Self-gravitating matter in 3D: 12 fermions (7 up, 5 down)

In the 3D continuum, with ħ = G = m = 1, 12 fermions (7 up, 5 down) have H = Σ pᵢ²/2 − Σ 1/rᵢⱼ, with 66 pairs. Bound the lowest energy E at zero total momentum.

Final and intermediate bounds are rounded outwards (lower ones down, upper ones up). Gaps come from the printed bounds.

1. Pairs. Since Σ pᵢ² = Σ (pᵢ − pⱼ)²/12, H is 1/6 of a sum over pairs of −∇² − 6/r, whose lowest even and odd levels are −9 and −9/4. Ignoring the Pauli principle, E ≥ −11·9 = −99.
The swaps of internal states sum to at least the total content (column − row) of the Young diagram with rows 7, 5, which is 21 + 5 = 26. So on average at least 46 pairs are odd in space, and E ≥ −(1/6)(20·9 + 46·(9/4)) = −47.25.

2. Each particle as a nucleus. Following Lévy-Leblond, H = Σᵢ Σⱼ (pⱼ²/22 − 1/(2rᵢⱼ)) over j ≠ i. For each i the other 11 are independent fermions with levels −11/(8n²), where n = 1, 2, 3, … has 1, 4, 9, … orbitals.
For seven choices of i they fill the shells as 2, 8, 1, and Σ 1/n² = 2 + 8/4 + 1/9 = 37/9.
For five choices of i they fill the shells as 2, 7, 2, and Σ 1/n² = 2 + 7/4 + 2/9 = 143/36.
So E ≥ −(11/8)·(7·(37/9) + 5·(143/36)) = −19261/288 ≥ −66.88.

3. A determinant. Fill the unit oscillator's orbitals, labelled by Cartesian quanta: (0,0,0) (1,0,0) (0,1,0) (0,0,1) (2,0,0) (1,1,0) (0,2,0) for spin up; (0,0,0) (1,0,0) (0,1,0) (0,0,1) (2,0,0) for spin down. The pair distribution follows from the form factors ⟨a|e^(ik·r)|b⟩, quoted without e^(−x/2), where x = k²/2. Each mode contributes the Laguerre polynomial Lₙ(y) on the diagonal, and the squared modulus (m!/n!)y^(n−m)[Lₘ^(n−m)(y)]² between m < n quanta, with y half the square of that component of k.
Averaged over directions, the square of the diagonal form factors' sum is 144 − 112x + 484x²/15 − 86x³/21 + 37x⁴/180.
Exchange removes the sum of all squared moduli, 7 + 2.6x² − 8x³/21 + 32x⁴/315 (spin up) and 5 + 1.4x² − 3x³/35 + x⁴/36 (spin down).
Halving the rest, Σ⟨e^(ik·rᵢⱼ)⟩ = (66 − 56x + 212x²/15 − 127x³/70 + 4x⁴/105)e^(−x). By Fourier transformation, xʲe^(−x) adds to ⟨rˢ⟩ the Gaussian's value times (−s/2)(1 − s/2)…(j − 1 − s/2).
In Σ⟨1/rᵢⱼ⟩ the powers of x count as 1, 1/2, 3/4, 15/8, … times √(2/π), which gives (66 − 28 + 10.6 − 381/112 + 1/4)·√(2/π) ≥ 36.262.
No particle can lose a quantum, so the centre of mass is in its ground state, and the relative motion has the oscillator energy 14 + 33/2 = 61/2, half of it kinetic.
The best dilation gives E ≤ −36.262²/61 ≤ −21.55. Jensen's inequality with Σ⟨rᵢⱼ²⟩ = 366 would have given only −66³/(366·61) ≤ −12.87.

Result: −47.25 ≤ E ≤ −21.55. Relative to the trial state's total binding, 21.55, the gaps are 359% (pairs), 119% (even and odd pairs) and 210% (Lévy-Leblond). As bosons in one Gaussian, the 12 would reach −(66·√(2/π))²/33 ≤ −84.03, so the Pauli principle costs at least 36.78.

Second case. With ħ = G = m = 1, 12 fermions (6 up, 6 down) have H = Σ pᵢ²/2 − Σ 1/rᵢⱼ, with 66 pairs.

1. Pairs. Since Σ pᵢ² = Σ (pᵢ − pⱼ)²/12, H is 1/6 of a sum over pairs of −∇² − 6/r, whose lowest even and odd levels are −9 and −9/4. Ignoring the Pauli principle, E ≥ −11·9 = −99.
The swaps of internal states sum to at least the total content (column − row) of the Young diagram with rows 6, 6, which is 15 + 9 = 24. So on average at least 45 pairs are odd in space, and E ≥ −(1/6)(21·9 + 45·(9/4)) = −387/8 ≥ −48.38.

2. Each particle as a nucleus. Following Lévy-Leblond, H = Σᵢ Σⱼ (pⱼ²/22 − 1/(2rᵢⱼ)) over j ≠ i. For each i the other 11 are independent fermions with levels −11/(8n²), where n = 1, 2, 3, … has 1, 4, 9, … orbitals.
For twelve choices of i they fill the shells as 2, 8, 1, and Σ 1/n² = 2 + 8/4 + 1/9 = 37/9.
So E ≥ −(11/8)·(12·(37/9)) = −407/6 ≥ −67.84.

3. A determinant. Fill the unit oscillator's orbitals, labelled by Cartesian quanta: (0,0,0) (1,0,0) (0,1,0) (0,0,1) (2,0,0) (0,2,0) for both spins.
Averaged over directions, the square of the diagonal form factors' sum is 144 − 112x + 32.8x² − 152x³/35 + 76x⁴/315.
Exchange removes the sum of all squared moduli, 6 + 1.8x² − 6x³/35 + 19x⁴/315 (each spin).
Halving the rest, Σ⟨e^(ik·rᵢⱼ)⟩ = (66 − 56x + 14.6x² − 2x³ + 19x⁴/315)e^(−x).
In Σ⟨1/rᵢⱼ⟩ the powers of x count as 1, 1/2, 3/4, 15/8, … times √(2/π), which gives (66 − 28 + 10.95 − 15/4 + 19/48)·√(2/π) ≥ 36.380.
No particle can lose a quantum, so the centre of mass is in its ground state, and the relative motion has the oscillator energy 14 + 33/2 = 61/2, half of it kinetic.
The best dilation gives E ≤ −36.380²/61 ≤ −21.69. Jensen's inequality with Σ⟨rᵢⱼ²⟩ = 366 would have given only −66³/(366·61) ≤ −12.87.

Result: −48.38 ≤ E ≤ −21.69. Relative to the trial state's total binding, 21.69, the gaps are 356% (pairs), 123% (even and odd pairs) and 213% (Lévy-Leblond). As bosons in one Gaussian, the 12 would reach −(66·√(2/π))²/33 ≤ −84.03, so the Pauli principle costs at least 35.65.

Third case. With ħ = G = m = 1, 12 fermions with 4, 4 and 4 in three internal states have H = Σ pᵢ²/2 − Σ 1/rᵢⱼ, with 66 pairs.

1. Pairs. Since Σ pᵢ² = Σ (pᵢ − pⱼ)²/12, H is 1/6 of a sum over pairs of −∇² − 6/r, whose lowest even and odd levels are −9 and −9/4. Ignoring the Pauli principle, E ≥ −11·9 = −99.
The swaps of internal states sum to at least the total content (column − row) of the Young diagram with rows 4, 4, 4, which is 6 + 2 − 2 = 6. So on average at least 36 pairs are odd in space, and E ≥ −(1/6)(30·9 + 36·(9/4)) = −58.5.

2. Each particle as a nucleus. Following Lévy-Leblond, H = Σᵢ Σⱼ (pⱼ²/22 − 1/(2rᵢⱼ)) over j ≠ i. For each i the other 11 are independent fermions with levels −11/(8n²), where n = 1, 2, 3, … has 1, 4, 9, … orbitals.
For twelve choices of i they fill the shells as 3, 8, and Σ 1/n² = 3 + 8/4 = 5.
So E ≥ −(11/8)·(12·5) = −82.5.

3. A determinant. Fill the unit oscillator's orbitals, labelled by Cartesian quanta: (0,0,0) (1,0,0) (0,1,0) (0,0,1) for three internal states. The squared form factors between different orbitals average to x/3 for (0,0,0)(1,0,0), (0,0,0)(0,1,0), (0,0,0)(0,0,1); x²/15 for (1,0,0)(0,1,0), (1,0,0)(0,0,1), (0,1,0)(0,0,1).
Averaged over directions, the square of the diagonal form factors' sum is 144 − 72x + 9x².
Exchange removes the sum of all squared moduli, 4 + x² (each of three internal states).
Halving the rest, Σ⟨e^(ik·rᵢⱼ)⟩ = (66 − 36x + 3x²)e^(−x).
In Σ⟨1/rᵢⱼ⟩ the powers of x count as 1, 1/2, 3/4 times √(2/π), which gives (66 − 18 + 9/4)·√(2/π) ≥ 40.093.
No particle can lose a quantum, so the centre of mass is in its ground state, and the relative motion has the oscillator energy 9 + 33/2 = 51/2, half of it kinetic.
The best dilation gives E ≤ −40.093²/51 ≤ −31.51. Jensen's inequality with Σ⟨rᵢⱼ²⟩ = 306 would have given only −66³/(306·51) ≤ −18.42.

Result: −58.5 ≤ E ≤ −31.51. Relative to the trial state's total binding, 31.51, the gaps are 214% (pairs), 85.7% (even and odd pairs) and 162% (Lévy-Leblond). As bosons in one Gaussian, the 12 would reach −(66·√(2/π))²/33 ≤ −84.03, so the Pauli principle costs at least 25.53.